Ising model on the compressed body-centred tetragonal lattice: how to share the energy among clusters

The infinite compressed body-centred tetragonal lattice consists of the integer points (x, y, z) with all three coordinates even or all odd, with metric R² = 2x² + 2y² + z². Each site has a spin σ = ±1, and H = Σ J σᵢσⱼ − Σ h σᵢ, counting each pair once, with couplings labelled by symmetry class.

class | R² | example | pairs per site
1 | 4 | (0,0,0) to (0,0,2) | 1
2 | 5 | (0,0,0) to (1,1,1) | 4

Bound the ground-state energy per site, E₀, for (J₁, J₂, h) = (3, 2, 9), (6, −1, 6) and (5, 4, 12).

With spatial averages M = ⟨σ⟩ and C = ⟨σᵢσⱼ⟩, the energy per site is E = J₁C₁ + 4J₂C₂ − hM. If a cluster's energy ε averages to E over its symmetry images, then E₀ ≥ min ε. Equal shares divide each coefficient by the number of such terms in the cluster. Optimized shares, from a linear program, move weight between terms that are congruent under the lattice's symmetries. Consistent marginals also allow differences of congruent products that are not in H, which average to zero too. Every bound is checked exactly on all states. The clusters need not be nested, and a site's letter also stands for its value.

sites | cluster | terms in M, C₁, C₂ | states up to symmetry
6 | a (0,0,0), b (2,0,0), c (1,−1,1), d (1,1,1), e (0,0,2), f (2,0,2) | 6, 2, 8 | 21
8 | a (1,−1,−1), b (1,1,−1), c (0,0,0), d (2,0,0), e (1,−1,1), f (1,1,1), g (0,0,2), k (2,0,2) | 8, 4, 12 | 55
10 | a (0,0,−2), b (2,0,−2), c (1,−1,−1), d (1,1,−1), e (0,0,0), f (2,0,0), g (1,−1,1), k (1,1,1), l (0,0,2), m (2,0,2) | 10, 6, 16 | 204
14 | a (0,−2,0), b (−2,0,0), c (0,0,0), d (2,0,0), e (0,2,0), f (−1,−1,1), g (1,−1,1), k (−1,1,1), l (1,1,1), m (0,−2,2), o (−2,0,2), p (0,0,2), r (2,0,2), s (0,2,2) | 14, 5, 24 | 1326

The 6-site cluster can be checked by hand. The table below lists its states up to symmetry, with their sums of the terms in M, C₁, C₂, and their energies.
For (3, 2, 9), equal shares for (M, C₁, C₂) are (−3/2, 3/2, 1), which gives ε₁ ≥ −8. Adding (1/6)(a + b + e + f) − (1/3)(c + d), which averages to 0, gives ε₁′ ≥ −20/3.
For (6, −1, 6), equal shares are (−1, 3, −1/2), which gives ε₂ ≥ −8. Adding −(1/2)(a + b + e + f) + (c + d), which averages to 0, gives ε₂′ ≥ −6.
For (5, 4, 12), equal shares are (−2, 5/2, 2), which gives ε₃ ≥ −15. Adding (1/2)(a + b + e + f) − (c + d), which averages to 0, gives ε₃′ ≥ −11.

abcdef | sums of its terms | 2ε₁ | 3ε₁′ | 2ε₂ | ε₂′ | 2ε₃ | ε₃′
++++++ | 6, 2, 8 | 4 | 6 | −8 | −4 | 18 | 9
+++++− | 4, 0, 4 | −4 | −7 | −12 | −5 | 0 | −1
++++−− | 2, −2, 0 | −12 | −20 | −16 | −6 | −18 | −11
+++−++ | 4, 2, 0 | −6 | −7 | 4 | 0 | −6 | −1
+++−+− | 2, 0, 0 | −6 | −8 | −4 | −3 | −8 | −3
+++−−− | 0, −2, 0 | −6 | −9 | −12 | −6 | −10 | −5
++−−++ | 2, 2, −8 | −16 | −20 | 16 | 4 | −30 | −11
++−−+− | 0, 0, −4 | −8 | −9 | 4 | −1 | −16 | −5
++−−−− | −2, −2, 0 | 0 | 2 | −8 | −6 | −2 | 1
+−+++− | 2, 2, 0 | 0 | −2 | 8 | 6 | 2 | −1
+−++−+ | 2, −2, 0 | −12 | −20 | −16 | −6 | −18 | −11
+−++−− | 0, 0, −4 | −8 | −15 | 4 | 5 | −16 | −11
+−+−+− | 0, 2, 0 | 6 | 9 | 12 | 6 | 10 | 5
+−+−−+ | 0, −2, 0 | −6 | −9 | −12 | −6 | −10 | −5
+−+−−− | −2, 0, 0 | 6 | 8 | 4 | 3 | 8 | 3
+−−−+− | −2, 2, 0 | 12 | 20 | 16 | 6 | 18 | 11
+−−−−+ | −2, −2, 0 | 0 | 2 | −8 | −6 | −2 | 1
+−−−−− | −4, 0, 4 | 20 | 31 | 4 | 1 | 32 | 17
−−++−− | −2, 2, −8 | −4 | −10 | 24 | 16 | −14 | −11
−−+−−− | −4, 2, 0 | 18 | 25 | 20 | 12 | 26 | 11
−−−−−− | −6, 2, 8 | 40 | 60 | 16 | 8 | 66 | 33

For (3, 2, 9), take σ = −1 only where z ≡ 0 mod 3 (3-site cell). Its moments (M, C₁, C₂) are (1/3, −1/3, −1/3), so E₀ ≤ −20/3. The table gives a lowest state of each cluster under equal shares, and its lower bounds. Gaps, in brackets, are relative to the ordering energy (a uniformly random configuration’s energy minus this one’s), 20/3. Consistent marginals gain nothing over optimized shares on these clusters.

sites | lowest state | equal | optimized
6 | ++−−++ | −8 (20%) | −20/3
8 | ++++−−++ | −43/6 (7.5%) | −20/3
10 | ++−−++++−− | −34/5 (2.0%) | −20/3
14 | +++++−−−−+++++ | −62/7 (33%) | −20/3

So E₀ = −20/3. On 6 sites equal shares pick ++−−++, which, averaged over the cluster's symmetries, gives ⟨c⟩ = −1 but ⟨a⟩ = 1, although these are congruent.

For (6, −1, 6), take σ = −1 only where x − z ≡ 0 mod 4 (2-site cell). Its moments are (0, −1, 0), so E₀ ≤ −6. Gaps, in brackets, are relative to the ordering energy, 6. Consistent marginals gain nothing over optimized shares on these clusters.

sites | lowest state | equal | optimized
6 | ++++−− | −8 (33%) | −6
8 | ++++−−−− | −22/3 (22%) | −6
10 | ++++−−−−++ | −36/5 (20%) | −6
14 | +++++++++−−−−− | −54/7 (29%) | −6

So E₀ = −6.

For (5, 4, 12), take σ = −1 only where x ≡ 0 mod 2 (2-site cell). Its moments are (0, 1, −1), so E₀ ≤ −11. Gaps, in brackets, are relative to the ordering energy, 11. Consistent marginals gain nothing over optimized shares on these clusters.

sites | lowest state | equal | optimized
6 | ++−−++ | −15 (36%) | −11
8 | ++++−−++ | −34/3 (3.0%) | −11
10 | ++−−++−−++ | −67/5 (22%) | −11
14 | +++++−−−−+++++ | −113/7 (47%) | −11

So E₀ = −11.

The linear programs for the two largest clusters took 0.1 s on 10 sites and 0.5 s on 14 sites.